Borromean windows of AAABB and its parts, in barrier-ringed wells

Particles move in the three-dimensional continuum at zero total momentum, with H = Σkᵢpᵢ² + gΣxᵢⱼ v(rᵢⱼ), p = −i∇ and v(r) = −exp(−r²) + 0.1 exp(−(r/2)²). Here k = ħ²/2m is 1 for A and 1 for B, and x is 0 for AA, 1 for AB and 0 for BB. Like particles are bosons. For AAB, ABB, AAAB, AABB and AAABB, numbered as written, bound the critical g above which H has negative spectrum. Which can be bound while none of their parts is?

Bounds are rounded outwards (lower ones down, upper ones up), which can only narrow a proved window. The table's ratios come from the printed bounds, and are also rounded outwards.

Counting nodes at zero energy shows that p² + gv first binds at g₀ ∈ [3.879, 3.8791]. So a pair binds at g₀(kᵢ + kⱼ)/x, which is in [7.758, 7.759] for AB.
If the kinetic energy T is at least Σaᵢⱼpᵢⱼ², with each pᵢⱼ conjugate to rᵢⱼ, then H ≥ 0 for g ≤ g₀ min(a/x). The naive shares (kᵢ + kⱼ)/(number of bodies − 1) drop each pair's overall motion, and Hall and Post's (kᵢ + kⱼ)(mᵢ + mⱼ)/Σm do not. Better still, take a simplex with squared edges Dᵢⱼ, put (Dⱼₗ − Dᵢₗ)/2Dᵢⱼ of each spectator's pₗ into pᵢⱼ, match T whenever pᵢ = −pⱼ and the rest vanish, and tune D until a is nearly proportional to x. Shares and their equations are exact rationals, used unrounded, and decimals of a/x are rounded down. In the other direction, a trial state has negative energy above g = ⟨T⟩/⟨−Σxv⟩.

AAB. For AB, the naive a/x = 1 gives 3.879, and Hall and Post's 4/3 gives 5.172. Edges D₁₂ = 38 and D₁₃ = 26 give p₁₂ = (p₁ − p₂)/2 and p₁₃ = (p₁ − p₃)/2 − (3/13)p₂. Matching needs
a₁₂ + (361/338) a₁₃ = 2
(1/4) a₁₂ + (725/676) a₁₃ = 2
so T = (4/363) p₁₂² + (676/363) (p₁₃² + p₂₃²). Now a/x ≥ 1.862, and nothing binds up to 7.222. A Gaussian with ⟨r²⟩ ≈ (2.91, 1.99) has ⟨T⟩ ≤ 4.220 and ⟨Σxv⟩ ≤ −0.4333, so its energy is negative from g = 9.740.

ABB. For AB, the naive a/x = 1 gives 3.879, and Hall and Post's 4/3 gives 5.172. Edges D₁₂ = 26 and D₂₃ = 38 give p₁₂ = (p₁ − p₂)/2 + (3/13)p₃ and p₂₃ = (p₂ − p₃)/2. Matching needs
(725/676) a₁₂ + (1/4) a₂₃ = 2
(361/338) a₁₂ + a₂₃ = 2
so T = (676/363) (p₁₂² + p₁₃²) + (4/363) p₂₃². Now a/x ≥ 1.862, and nothing binds up to 7.222. A Gaussian with ⟨r²⟩ ≈ (1.99, 2.91) has ⟨T⟩ ≤ 4.220 and ⟨Σxv⟩ ≤ −0.4333, so its energy is negative from g = 9.740.

AAAB. For AB, the naive a/x = 2/3 gives 2.586, and Hall and Post's 1 gives 3.879. Edges D₁₂ = 136 and D₁₄ = 91 give p₁₂ = (p₁ − p₂)/2 and p₁₄ = (p₁ − p₄)/2 − (45/182)(p₂ + p₃). Matching needs
(3/2) a₁₂ + 1.1168 a₁₄ ≈ 2
(1/2) a₁₂ + 1.1278 a₁₄ ≈ 2
so T ≈ 0.01939 (p₁₂² + p₁₃² + p₂₃²) + 1.765 (p₁₄² + p₂₄² + p₃₄²). Now a/x ≥ 1.764, and nothing binds up to 6.842. A Gaussian with ⟨r²⟩ ≈ (2.99, 1.99) has ⟨T⟩ ≤ 6.030 and ⟨Σxv⟩ ≤ −0.6500, so its energy is negative from g = 9.277.

AABB. For AB, the naive a/x = 2/3 gives 2.586, and Hall and Post's 1 gives 3.879. Edges D₁₂ = 41, D₁₃ = 35 and D₃₄ = 41 give p₁₂ = (p₁ − p₂)/2, p₁₃ = (p₁ − p₃)/2 − (3/35)p₂ + (3/35)p₄ and p₃₄ = (p₃ − p₄)/2. Matching needs
a₁₂ + (1681/1225) a₁₃ = 2
(1/4) a₁₂ + (3363/2450) a₁₃ + (1/4) a₃₄ = 2
(1681/1225) a₁₃ + a₃₄ = 2
so T = (1/841) p₁₂² + (1225/841) (p₁₃² + p₁₄² + p₂₃² + p₂₄²) + (1/841) p₃₄². Now a/x ≥ 1.456, and nothing binds up to 5.647. A Gaussian with ⟨r²⟩ ≈ (2.33, 1.99, 2.33) has ⟨T⟩ ≤ 6.590 and ⟨Σxv⟩ ≤ −0.8667, so its energy is negative from g = 7.604.

AAABB. For AB, the naive a/x = 1/2 gives 1.939, and Hall and Post's 4/5 gives 3.103. Edges D₁₂ = 80, D₁₄ = 64 and D₄₅ = 65 give p₁₂ = (p₁ − p₂)/2, p₁₄ = (p₁ − p₄)/2 − (1/8)(p₂ + p₃) + (1/128)p₅ and p₄₅ = (p₄ − p₅)/2. Matching needs
(3/2) a₁₂ + (25/16) a₁₄ = 2
(1/2) a₁₂ + 1.5588 a₁₄ + (1/4) a₄₅ ≈ 2
1.5472 a₁₄ + a₄₅ ≈ 2
so T ≈ 0.0001875 (p₁₂² + p₁₃² + p₂₃²) + 1.280 (p₁₄² + p₁₅² + p₂₄² + p₂₅² + p₃₄² + p₃₅²) + 0.01981 p₄₅². Now a/x ≥ 1.279, and nothing binds up to 4.961. A Gaussian with ⟨r²⟩ ≈ (2.48, 1.99, 2.03) has ⟨T⟩ ≤ 8.704 and ⟨Σxv⟩ ≤ −1.300, so its energy is negative from g = 6.696.

Sums of correlated Gaussians (their number and time in brackets) give upper bounds. The last column is the critical g relative to the g at which one of the cluster's pairs first binds, so it is at most 1.
cluster | critical g ≥ | ≤, small basis | ≤, large basis | ratio
AAB | 7.222 | 7.730 (8, 0.1 s) | 7.683 (32, 1.1 s) | [0.930, 0.991]
ABB | 7.222 | 7.731 (8, 0.1 s) | 7.683 (32, 0.9 s) | [0.930, 0.991]
AAAB | 6.842 | 7.608 (6, 0.1 s) | 7.544 (28, 1.9 s) | [0.881, 0.973]
AABB | 5.647 | 6.645 (10, 0.2 s) | 6.638 (48, 5.5 s) | [0.727, 0.856]
AAABB | 4.961 | 5.997 (6, 0.5 s) | 5.985 (28, 12 s) | [0.639, 0.772]
AAB is bound with no bound part for 7.683 < g ≤ 7.758. ABB is bound with no bound part for 7.683 < g ≤ 7.758. AAAB has negative spectrum before any pair does, but AAB is only excluded up to 7.222, so which of them binds first is undecided. AABB is bound with no bound part for 6.638 < g ≤ 7.222. AAABB has negative spectrum before any pair does, but AABB is only excluded up to 5.647, so which of them binds first is undecided.